Three lower bounds compared for a sech-type well in two-dimensional hyperbolic space

(a) A particle in two-dimensional hyperbolic space of curvature −1 has H = −∇² + V with V = −8 sech⁴r (ħ²/2m = 1), where r is the distance from a fixed point. E₀ is its lowest energy. Bound E₀ by a solvable potential, by a factorization and by Temple's inequality.
(b) As in (a), with V = −12 sech⁴r.

Bounds are rounded outwards (lower ones down, upper ones up), and energy variances are rounded up. Gaps, percentages and ratios of misses come from the rounded numbers as printed.

(a) The ground state has no node, so work among radial states. Here ∇²ψ = ψ″ + ψ′ coth r, with weight sinh r. Put y = sech²r ∈ (0, 1], so that y′ = −2y tanh r, tanh²r = 1 − y and V = −8y².

The Pöschl–Teller potential V₀ = −70y/9 has levels eₙ = 1/4 − (11/6 − 2n)² for n < 11/12, and a continuum from 1/4. Since
  V − V₀ + 2/9 = 2/9 + 70y/9 − 8y² = (1 − y)(2/9 + 8y) ≥ 0
min–max gives E₀ ≥ −28/9 − 2/9 = −10/3.

For real W(r), integrating ‖ψ′ + Wψ‖² by parts gives H = A†A + U, with A = d/dr + W and U = V + div W − W², where div W = W′ + W coth r. As A†A ≥ 0, E₀ ≥ inf U, and a number lies under U if the difference can be written with no negative term. With W = ay tanh r, U = −ay + (−a² + 3a − 8)y² + a²y³, and inf U is largest near a = 3.06. For W = 3y tanh r,
  div W = 9y² − 3y and W² = 9y² − 9y³
  U = −3y − 8y² + 9y³
  U + 3 = 3 − 3y − 8y² + 9y³ = (y − 3/4)²(85/16 + 9y) + (3/16)(y − 1/4)² ≥ 0
so E₀ ≥ −3.

Let E₁ be the bottom of the rest of the spectrum in this sector. The Pöschl–Teller potential V₀ = −35y/4 has levels eₙ = 1/4 − (2 − 2n)² for n < 1, and a continuum from 1/4. Since
  V − V₀ = 35y/4 − 8y² = y(35/4 − 8y) ≥ 0
min–max gives E₁ ≥ 1/4. If E₁ ≥ ρ, then (H − E₀)(H − ρ) ≥ 0, so a state of mean energy η < ρ and variance σ² gives Temple's bounds η − σ²/(ρ − η) ≤ E₀ ≤ η.

For ψ = (1 + 4y/5)φ with φ = sech²r, (H + 2)ψ = (−2y + 8y² − 32y³/5)φ. Averaging over the normalized φ², ⟨yⁿ⁺¹⟩/⟨yⁿ⟩ = (2n + 3)/(2n + 5), so ⟨y⟩ = 3/5, ⟨y²⟩ = 3/7, ⟨y³⟩ = 1/3, ⟨y⁴⟩ = 3/11, ⟨y⁵⟩ = 3/13 and ⟨y⁶⟩ = 1/5. Then
  ‖ψ‖² = ⟨1 + 8y/5 + 16y²/25⟩ = 1 + 24/25 + 48/175 = 391/175
  (ψ, (H + 2)ψ) = ⟨−2y + 32y²/5 − 128y⁴/25⟩ = −6/5 + 96/35 − 384/275 = 282/1925
  ‖(H + 2)ψ‖² = ⟨4y² − 32y³ + 448y⁴/5 − 512y⁵/5 + 1024y⁶/25⟩ = 12/7 − 32/3 + 1344/55 − 1536/65 + 1024/125 = 16972/375375
so η = −2 + (282/1925)/(391/175) = −8320/4301 and σ² = (16972/375375)/(391/175) − (282/4301)² < 0.016. Thus E₀ ≥ −8320/4301 − 0.016/(1/4 + 8320/4301) > −1.9418.

So −1.9418 ≤ E₀ ≤ −1.9344, a gap of 0.34% of the binding energy (2.19 below the continuum at 1/4). Numerically (uncertified) E₀ ≈ −1.93537. On the same scale the lower bounds −3.3334, −3.0000 and −1.9418 miss it by 64%, 49% and 0.29%, and the upper by 0.044%. Here Temple's inequality comes 1.06463/0.00643 ≈ 166 times closer than the factorization.

(b) Put y = sech²r ∈ (0, 1], so that y′ = −2y tanh r, tanh²r = 1 − y and V = −12y².

The Pöschl–Teller potential V₀ = −12y has levels eₙ = 1/4 − (5/2 − 2n)² for n < 5/4, and a continuum from 1/4. Since
  V − V₀ = 12y − 12y² = 12y(1 − y) ≥ 0
min–max gives E₀ ≥ −6.

With W = (a + by) tanh r, U = a − a² + (a² − 2ab + a − b)y + (2ab − b² + 3b − 12)y² + b²y³, and inf U is largest near a = 2.61 and b = 1.33. For W = (13/5 + 53y/40) tanh r,
  div W = 13/5 + 51y/40 + 159y²/40 and W² = 169/25 + 13y/100 − 1643y²/320 − 2809y³/1600
  U = −104/25 + 229y/200 − 185y²/64 + 2809y³/1600
  U + 21/5 = 1/25 + 229y/200 − 185y²/64 + 2809y³/1600 = (y − 5/6)²(17/480 + 2809y/1600) + (1331/86400 − 97y/6400) ≥ 0
so E₀ ≥ −21/5 = −4.2.

With the same comparison to V₀ = −12y, min–max gives E₁ ≥ 0.

For ψ = (1 + 2y)φ with φ = (sech r)^(5/2), (H + 4)ψ = (1/4 − 59y/4 + 75y²/2 − 24y³)φ. Averaging over the normalized φ², ⟨yⁿ⁺¹⟩/⟨yⁿ⟩ = (n + 2)/(n + 3), so ⟨y⟩ = 2/3, ⟨y²⟩ = 1/2, ⟨y³⟩ = 2/5, ⟨y⁴⟩ = 1/3, ⟨y⁵⟩ = 2/7 and ⟨y⁶⟩ = 1/4. Then
  ‖ψ‖² = ⟨1 + 4y + 4y²⟩ = 1 + 8/3 + 2 = 17/3
  (ψ, (H + 4)ψ) = ⟨1/4 − 57y/4 + 8y² + 51y³ − 48y⁴⟩ = 1/4 − 19/2 + 4 + 102/5 − 16 = −17/20
  ‖(H + 4)ψ‖² = ⟨1/16 − 59y/8 + 3781y²/16 − 4473y³/4 + 8457y⁴/4 − 1800y⁵ + 576y⁶⟩ = 1/16 − 59/12 + 3781/32 − 4473/10 + 2819/4 − 3600/7 + 144 = 1567/3360
so η = −4 + (−17/20)/(17/3) = −83/20 and σ² = (1567/3360)/(17/3) − (3/20)² < 0.0599. Thus E₀ ≥ −83/20 − 0.0599/(83/20) > −4.1645.

So −4.1645 ≤ E₀ ≤ −4.1500, a gap of 0.33% of the binding energy (4.41 below the continuum at 1/4). Numerically (uncertified) E₀ ≈ −4.15566. On the same scale the lower bounds −6.0000, −4.2000 and −4.1645 miss it by 42%, 1.0% and 0.20%, and the upper by 0.13%. Here Temple's inequality comes 0.04434/0.00884 ≈ 5.0 times closer than the factorization.